Sharing out the kinetic energy in H₇⁶⁺ as a piece of the square lattice

Nuclei 1–7, each of charge 1, are fixed in the xy plane at (0,0), (0,1), (0,2), (1,0), (1,2), (2,0) and (2,2), in units of 0.6. An electron in ℝ³, at distances r₁, …, r₇ from them, has H = −½Δ − 1/r₁ − … − 1/r₇ in atomic units. How well do fragments of fewer than 7 nuclei bound its ground energy E from below?

Bounds are rounded outwards (lower ones down, upper ones up). Gaps, and the percentages of them closed, come from the printed bounds.

The point group C₂v makes the sites within {1,3}, {4,5} and {6,7} equivalent. The distances are
site | to 1 | to 2 | to 3 | to 4 | to 5 | to 6 | to 7
1 | 0 | 0.6 | 1.2 | 0.6 | 1.34 | 1.2 | 1.70
2 | 0.6 | 0 | 0.6 | 0.849 | 0.849 | 1.34 | 1.34
4 | 0.6 | 0.849 | 1.34 | 0 | 1.2 | 0.6 | 1.34
6 | 1.2 | 1.34 | 1.70 | 0.6 | 1.34 | 0 | 1.2

If H is an average of Hamiltonians with charges on fewer sites, E is at least the average of their ground energies, since H's ground state is a trial state for each of these fragments. If each fragment's weight is shared among its images under C₂v, it's enough to match the total charges 2 on {1,3}, 1 on {2}, 2 on {4,5} and 2 on {6,7}. Single atoms do best with charge 7 each and the weights 2/7, 1/7, 2/7 and 2/7, which gives E ≥ −24.5. For more sites, a search with linear programs picks weights, and charges in steps of 0.5. Beyond pairs it skips some sets of sites, favouring the most spread out. Pairs are certified in spheroidal coordinates, larger fragments by Birman–Schwinger.

With nearest-neighbour pairs:
−½Δ − 4/r₁ − 3/r₂ (sites 0.6 apart) ≥ −13.57, weight 1/3
−½Δ − 4/r₁ − 3/r₄ (sites 0.6 apart) ≥ −13.57, weight 1/6
−½Δ − 3/r₄ − 4/r₆ (sites 0.6 apart) ≥ −13.57, weight 1/2
The charges add up: (1/3)(4) + (1/6)(4) = 2 on {1,3}; (1/3)(3) = 1 on {2}; (1/6)(3) + (1/2)(3) = 2 on {4,5}; (1/2)(4) = 2 on {6,7}. So E ≥ −(1/3)(13.57) − (1/6)(13.57) − (1/2)(13.57) ≥ −13.57.

With all pairs:
−½Δ − 3.5/r₁ − 3.5/r₅ (sites 1.34 apart) ≥ −9.11, weight 2/7
−½Δ − 3.5/r₁ − 3.5/r₇ (sites 1.70 apart) ≥ −8.35, weight 2/7
−½Δ − 3.5/r₂ − 3.5/r₆ (sites 1.34 apart) ≥ −9.11, weight 2/7
−½Δ − 3.5/r₄ − 3.5/r₅ (sites 1.2 apart) ≥ −9.55, weight 1/7
The charges add up: (2/7)(3.5) + (2/7)(3.5) = 2 on {1,3}; (2/7)(3.5) = 1 on {2}; (2/7)(3.5) + (1/7)(7) = 2 on {4,5}; (2/7)(3.5) + (2/7)(3.5) = 2 on {6,7}. So E ≥ −(2/7)(9.11) − (2/7)(8.35) − (2/7)(9.11) − (1/7)(9.55) ≥ −8.96.

With triples:
−½Δ − 2/r₁ − 2.5/r₃ − 2.5/r₆ (sites 1.2, 1.2, 1.70 apart) ≥ −6.97, weight 2/7
−½Δ − 2.5/r₁ − 2.5/r₅ − 2/r₆ (sites 1.34, 1.2, 1.34 apart) ≥ −7.26, weight 2/7
−½Δ − 2/r₂ − 2.5/r₄ − 2.5/r₅ (sites 0.849, 0.849, 1.2 apart) ≥ −8.69, weight 1/7
−½Δ − 2.5/r₂ − 2/r₄ − 2.5/r₇ (sites 0.849, 1.34, 1.34 apart) ≥ −7.86, weight 2/7
The charges add up: (2/7)(4.5) + (2/7)(2.5) = 2 on {1,3}; (1/7)(2) + (2/7)(2.5) = 1 on {2}; (2/7)(2.5) + (1/7)(5) + (2/7)(2) = 2 on {4,5}; (2/7)(2.5) + (2/7)(2) + (2/7)(2.5) = 2 on {6,7}. So E ≥ −(2/7)(6.97) − (2/7)(7.26) − (1/7)(8.69) − (2/7)(7.86) ≥ −7.56.

With quadruples:
−½Δ − 1.5/r₁ − 1/r₂ − 2/r₅ − 2/r₆ (sites 0.6, 1.34, 1.2, 0.849, 1.34, 1.34 apart) ≥ −6.54, weight 4/19
−½Δ − 1.5/r₁ − 1.5/r₂ − 2/r₅ − 2/r₆ ≥ −7.37, weight 9/19
−½Δ − 1.5/r₁ − 2/r₃ − 1.5/r₄ − 2/r₇ (sites 1.2, 0.6, 1.70, 1.34, 1.2, 1.34 apart) ≥ −6.86, weight 3/19
−½Δ − 1.5/r₁ − 2.5/r₃ − 2/r₄ − 2.5/r₇ ≥ −8.85, weight 2/19
−½Δ − 1.5/r₂ − 1.5/r₄ − 2/r₅ − 1/r₆ (sites 0.849, 0.849, 1.34, 1.2, 0.6, 1.34 apart) ≥ −6.48, weight 1/19
The charges add up: (4/19)(1.5) + (9/19)(1.5) + (3/19)(3.5) + (2/19)(4) = 2 on {1,3}; (4/19)(1) + (9/19)(1.5) + (1/19)(1.5) = 1 on {2}; (4/19)(2) + (9/19)(2) + (3/19)(1.5) + (2/19)(2) + (1/19)(3.5) = 2 on {4,5}; (4/19)(2) + (9/19)(2) + (3/19)(2) + (2/19)(2.5) + (1/19)(1) = 2 on {6,7}. So E ≥ −(4/19)(6.54) − (9/19)(7.37) − (3/19)(6.86) − (2/19)(8.85) − (1/19)(6.48) ≥ −7.23.

All 7 nuclei together, with 12 Sturmian shells each, give −7.0320 ≤ E ≤ −7.0285 in 2.8 s. Gaps are measured from −7.0285.
fragments | site sets tried | lower | gap/(−E) | previous gap closed | added time
atoms | 4 | −24.5 | 249% | – | –
nearest-neighbour pairs | 3 | −13.57 | 93% | 63% | 0.2 s
all pairs | 12 | −8.96 | 27% | 70% | 0.3 s
triples | 13 | −7.56 | 7.6% | 72% | 14 s
quadruples | 10 | −7.23 | 2.9% | 62% | 38 s

By weight, the chosen pairs are 1.42 apart, against 1.08 over all 21 pairs. Searching again without one pair and its equivalents takes −8.96 to −9.35 for {2,6}, −9.18 for {1,7}, −9.09 for {1,5} and −9.01 for {4,5}. The pair bound lets each fragment choose its own state, with these uncertified moments:
state | ⟨−½Δ⟩ | ⟨1/r⟩ at 1,3 | ⟨1/r⟩ at 2 | ⟨1/r⟩ at 4,5 | ⟨1/r⟩ at 6,7
{1,5}, charges 3.5, 3.5 | 5.37 | 2.07 | – | 2.07 | –
{1,7}, charges 3.5, 3.5 | 5.61 | 1.99 | – | – | 1.99
{2,6}, charges 3.5, 3.5 | 5.37 | – | 2.07 | – | 2.07
{4,5}, charges 3.5, 3.5 | 5.35 | – | – | 2.13 | –
all 7 | 2.1 | 1.32 | 1.65 | 1.40 | 1.00
On average they pay 5.44 of kinetic energy for 14.4 of attraction, where the real state pays 2.1 for 9.1.

The nuclei repel by at least 22.17, so the −13.57 from nearest-neighbour pairs, unlike the atoms' bound, puts this geometry above −0.5, the energy of hydrogen and 6 distant bare nuclei.